A quantum dot of 13 unit cubes in three layers

Layer 1:
· · · ·
· A · ·
B · · ·
C · · ·

Layer 2:
· · D E
F G H I
J · · K
L · · ·

Layer 3:
· · · ·
· M · ·
· · · ·
· · · ·

Layers are stacked along z, with x to the right and y up the page. Bound the lowest eigenvalue λ of the continuum −∇² in the union of A to M, with ψ = 0 on its surface. Where is the coarse lower bound's slack?

Bounds are rounded outwards (lower ones down, upper ones up). Gaps come from the printed bounds.

Enlarging the dot lowers λ, so the enclosing 4×4×3 box gives λ ≥ π²(1/16 + 1/16 + 1/9) ≥ 2.330. The ball of the same volume 13, with a radius just under 1.4587, lies lower too (Faber–Krahn), so λ ≥ π²/1.4587² ≥ 4.638. Along a wall-to-wall chord of length ℓ, the kinetic energy is at least π²/ℓ² per unit probability. Summed over the axis-parallel chords through a point, 1/ℓ² is 1/16 + 1/9 + 1 = 169/144 in F, G and I; 1/16 + 1/4 + 1 = 21/16 in H; 1/9 + 1/4 + 1 = 49/36 in E, J and L; 1/4 + 1/4 + 1 = 3/2 in B, C and D; 1/9 + 1 + 1 = 19/9 in A, K and M. So λ ≥ 169π²/144 ≥ 11.58.

A plane section, which costs at least its own lowest level (certified separately), can replace two of the chords. Each cube then pays for its section and for the chord normal to it.

normal | sections and their lower bounds | a cheapest cube | λ ≥
x | BCFJL 4.69; AGM, EIK 10.96; DH 12.33 | F: 4.69 + π²/16 | 5.30
y | AFGHIM 6.52; BJ, CL, DE 12.33; K 19.73 | F: 6.52 + π²/9 | 7.61
z | DEFGHIJKL 4.47; BC 12.33; A, M 19.73 | G: 4.47 + π²/9 | 5.56

The inscribed 1×2×2 box BCJL gives λ ≤ 3π²/2 ≤ 14.81. A better trial state mixes the normalized ground states of four boxes, each extended by zero: u₁ on DEHI (2×2×1, level 14.81), u₂ on FGHI (4×1×1, level 20.36), u₃ on AGM (1×1×3, level 20.84) and u₄ on EIK (1×3×1, level 20.84). Where they overlap, (∫uᵢuⱼ, ∫∇uᵢ·∇uⱼ) is (0.360, 4.67) for u₁u₂; (0.486, 6.54) for u₁u₄; (0.415, 4.81) for u₂u₃; (0.171, 2.00) for u₂u₄. These are rounded to the safe side, and ψ = 20u₁ + 2u₂ + u₃ + 2u₄ has ∫ψ² ≥ 479.708 and ∫|∇ψ|² ≤ 7041.68, so λ ≤ 14.68.

Hersch's method gives each shared face its own number p, and adds p∫ψ² over that face to the energy on one side and −p∫ψ² on the other, which changes nothing in total. Each cube then separates into intervals with these Robin coefficients at their ends (∞ at walls), and λ is at least the lowest cube's level. The table gives each interval's two coefficients and its ground state, with rounded constants and coordinates measured within the cube, and adds up the exact levels, each rounded down.

cube | x ends: ground state | y | z | level ≥
A | (∞, ∞): sin(πx) | (∞, ∞): sin(πy) | (∞, −2.4): sinh(2.36z) | 9.86 + 9.86 − 5.56 = 14.16
B | (∞, ∞): sin(πx) | (0.5, ∞): sin(1.84(1−y)) | (∞, −0.8): sin(0.759z) | 9.86 + 3.37 + 0.57 = 13.80
C | (∞, ∞): sin(πx) | (∞, −0.5): sin(1.17y) | (∞, 0.1): sin(1.63z) | 9.86 + 1.35 + 2.66 = 13.87
D | (∞, 0.5): sin(1.84x) | (−0.8, ∞): sin(0.759(1−y)) | (∞, ∞): sin(πz) | 3.37 + 0.57 + 9.86 = 13.80
E | (−0.5, ∞): sin(1.17(1−x)) | (0, ∞): cos(πy/2) | (∞, ∞): sin(πz) | 1.35 + 2.46 + 9.86 = 13.67
F | (∞, −0.7): sin(0.921x) | (0.3, ∞): sin(1.74(1−y)) | (∞, ∞): sin(πz) | 0.84 + 3.03 + 9.86 = 13.73
G | (0.7, −0.1): cos(0.663x − 0.81) | (∞, ∞): sin(πy) | (2.4, 2.4): cos(1.84z − 0.92) | 0.43 + 9.86 + 3.36 = 13.65
H | (0.1, −0.1): exp(0.1x) | (∞, 0.8): sin(1.96y) | (∞, ∞): sin(πz) | −0.01 + 3.83 + 9.86 = 13.68
I | (0.1, ∞): sin(1.63(1−x)) | (2.4, 0): cos(1.13(1−y)) | (∞, ∞): sin(πz) | 2.66 + 1.27 + 9.86 = 13.79
J | (∞, ∞): sin(πx) | (0.4, −0.3): sinh(0.139y + 0.36) | (0.8, ∞): sin(1.96(1−z)) | 9.86 − 0.02 + 3.83 = 13.67
K | (∞, ∞): sin(πx) | (∞, −2.4): sinh(2.36y) | (∞, ∞): sin(πz) | 9.86 − 5.56 + 9.86 = 14.16
L | (∞, ∞): sin(πx) | (∞, −0.4): sin(1.26y) | (−0.1, ∞): sin(1.50(1−z)) | 9.86 + 1.59 + 2.26 = 13.71
M | (∞, ∞): sin(πx) | (∞, ∞): sin(πy) | (−2.4, ∞): sinh(2.36(1−z)) | 9.86 + 9.86 − 5.56 = 14.16

Hence λ ≥ 13.65, set by G, which beats the planes' 7.61. Subdividing tightens this. Each row below uses the optimal p on its grid for the lower bound, and Rayleigh–Ritz with piecewise triquadratic functions for the upper one. Graded parts grow as 1:3:5 from both ends.

parts per side | numbers p | functions | lower | upper | gap/upper | time
1 | 14 | 29 | 13.75 | 14.51 | 5.2% | 10 ms
2 equal | 212 | 483 | 13.93 | 14.38 | 3.1% | 50 ms
4 equal | 2096 | 5159 | 14.12 | 14.29 | 1.2% | 0.5 s
4 graded | 2096 | 5159 | 14.17 | 14.29 | 0.84% | 0.5 s
6 graded | 7524 | 19019 | 14.219 | 14.271 | 0.36% | 3.2 s

With undivided cubes, the best p makes all 13 levels equal, and their Lagrange multipliers act as probabilities. On the best trial state the 13 inequalities have a total slack of 14.271 − 13.75 ≈ 0.52. The shares, uncertified, are:

cube | multiplier | trial probability | slack
H | 25.2% | 29.6% | 50.9%
I | 13.3% | 24.4% | 14.7%
D | 13.5% | 20.0% | 7.4%
E | 9.5% | 17.8% | 2.2%
G | 18.3% | 5.1% | 17.0%
K | 0.7% | 0.7% | 1.9%
J | 5.6% | 0.5% | 1.3%
F | 4.3% | 0.5% | 2.8%
A, M (each) | 1.7% | 0.3% | 0.8%
B | 2.8% | 0.3% | 0.2%
L | 1.6% | 0.3% | <0.1%
C | 1.8% | 0.2% | <0.1%